Two electrons in a prolate quantum dot

Two electrons in a trap with frequencies 1.5, 1.5 and 1 have the relative Hamiltonian H = p² + ¼[2.25(x² + y²) + z²] + λ/r on ℝ³, in oscillator units, with λ = 14. E₁ ≤ E₂ ≤ … are its singlet levels that are even in z, with angular momentum 2 about that axis.

Bounds, including ρ, are rounded outwards (lower ones down, upper ones up). Gaps come from the printed numbers.

At λ = 0, the levels (i + ½) + 1.5(j + 1), with i even and j = 2, 4, …, begin with 5 at (0, 2), 7 at (2, 2), 8 at (0, 4), 9 at (4, 2), 10 at (2, 4), 11 at (0, 6), 11 at (6, 2), 12 at (4, 4), 13 at (2, 6), 13 at (8, 2) and 14 at (0, 8). The tangent 14/r ≥ 21/3.09 − 7r²/3.09³ takes 0.9490 off each squared trap frequency, leaving modes 0.2258 and 1.1406. So E₁ ≥ 10.330 from 6.7961 + 0.5 × 0.2258 + 3 × 1.1406 and E₂ ≥ 10.782 from 6.7961 + 2.5 × 0.2258 + 3 × 1.1406.

Trial functions are rᵏ Y(l, m = 2) exp(−0.3r²), with θ the angle from the z axis and |l| ≤ k ≤ D. H sends rᵏ to [l(l + 1) − k(k + 1)]rᵏ⁻² + λrᵏ⁻¹ + (1.2k + 1.8)rᵏ + (0.2025 − 0.3125 cos²θ)rᵏ⁺², and between l = 2, 4 and 6, cos²θ has diagonal 1/7, 31/77, 5/11 and couplings √(4/147) and √(224/4719).

Levels rise with λ, and if Eₙ₊₁ ≥ ρ, a state with mean η < ρ and variance σ² proves Eₙ ≥ η − σ²/(ρ − η). So start from E₁₁ ≥ 14, and raise λ while the Ritz value of E₁₀ (D = 28) stays under that.
λ | Ritz values just below η | η − σ²/(ρ − η) | from here on
3 | 11.87, 12.24, 12.89, 13.81 | 13.9466 − (5.2×10⁻¹³)/(14 − 13.9466) | E₁₀ ≥ 13.946
3.25 | 11.09, 11.94, 12.34, 12.96 | 13.8754 − (1.8×10⁻¹¹)/(13.946 − 13.8754) | E₉ ≥ 13.875
6 | 10.90, 11.98, 12.72, 13.41 | 13.7657 − (2.6×10⁻¹³)/(13.875 − 13.7657) | E₈ ≥ 13.765
6.75 | 10.86, 11.13, 12.22, 12.93 | 13.6831 − (2.7×10⁻¹⁴)/(13.765 − 13.6831) | E₇ ≥ 13.683
9.25 | 10.24, 11.76, 11.94, 13.01 | 13.6224 − (8.1×10⁻¹³)/(13.683 − 13.6224) | E₆ ≥ 13.622
11 | 9.77, 10.82, 12.30, 12.55 | 13.5500 − (1.9×10⁻¹⁴)/(13.622 − 13.5500) | E₅ ≥ 13.549
13.75 | 10.77, 11.70, 13.11 | 13.4986 − (4.6×10⁻¹⁵)/(13.549 − 13.4986) | E₄ ≥ 13.498

At λ = 14, take ρ = 13.498. On the lowest three Ritz vectors, each negative eigenvalue μ of H − ρ against (H − ρ)² gives one of Lehmann's lower bounds ρ + 1/μ, from E₃ down. E₁'s gap is relative to its Coulomb shift 5.86.
D | functions | E₃ | E₂ | E₁ | σ² for E₁ | gap | time
4 | 4 | [11.45, 13.86] | [10.71, 12.39] | ≤ 10.957 | 0.26 | – | 10 ms
6 | 9 | [11.76, 13.57] | [10.85, 11.89] | ≤ 10.871 | 0.043 | – | 8 ms
8 | 16 | [11.89, 13.30] | [11.38, 11.80] | [10.8541, 10.8607] | 0.0044 | 0.11% | 10 ms
12 | 36 | [13.152, 13.180] | [11.78484, 11.78503] | [10.8598528, 10.8598576] | 1.2×10⁻⁵ | 8.2×10⁻⁵% | 20 ms
16 | 64 | [13.178011, 13.178102] | [11.78498879, 11.78498908] | [10.859856333, 10.859856339] | 1.3×10⁻⁸ | 1.0×10⁻⁷% | 40 ms
Neither 7 nor 10.782 could have served as Temple's ρ for E₁. E₁'s trial state has weights 0.7603, 0.2158, 0.0225, 0.0013 in l = 2, 4, 6, 8, and under 0.0001 in each other l.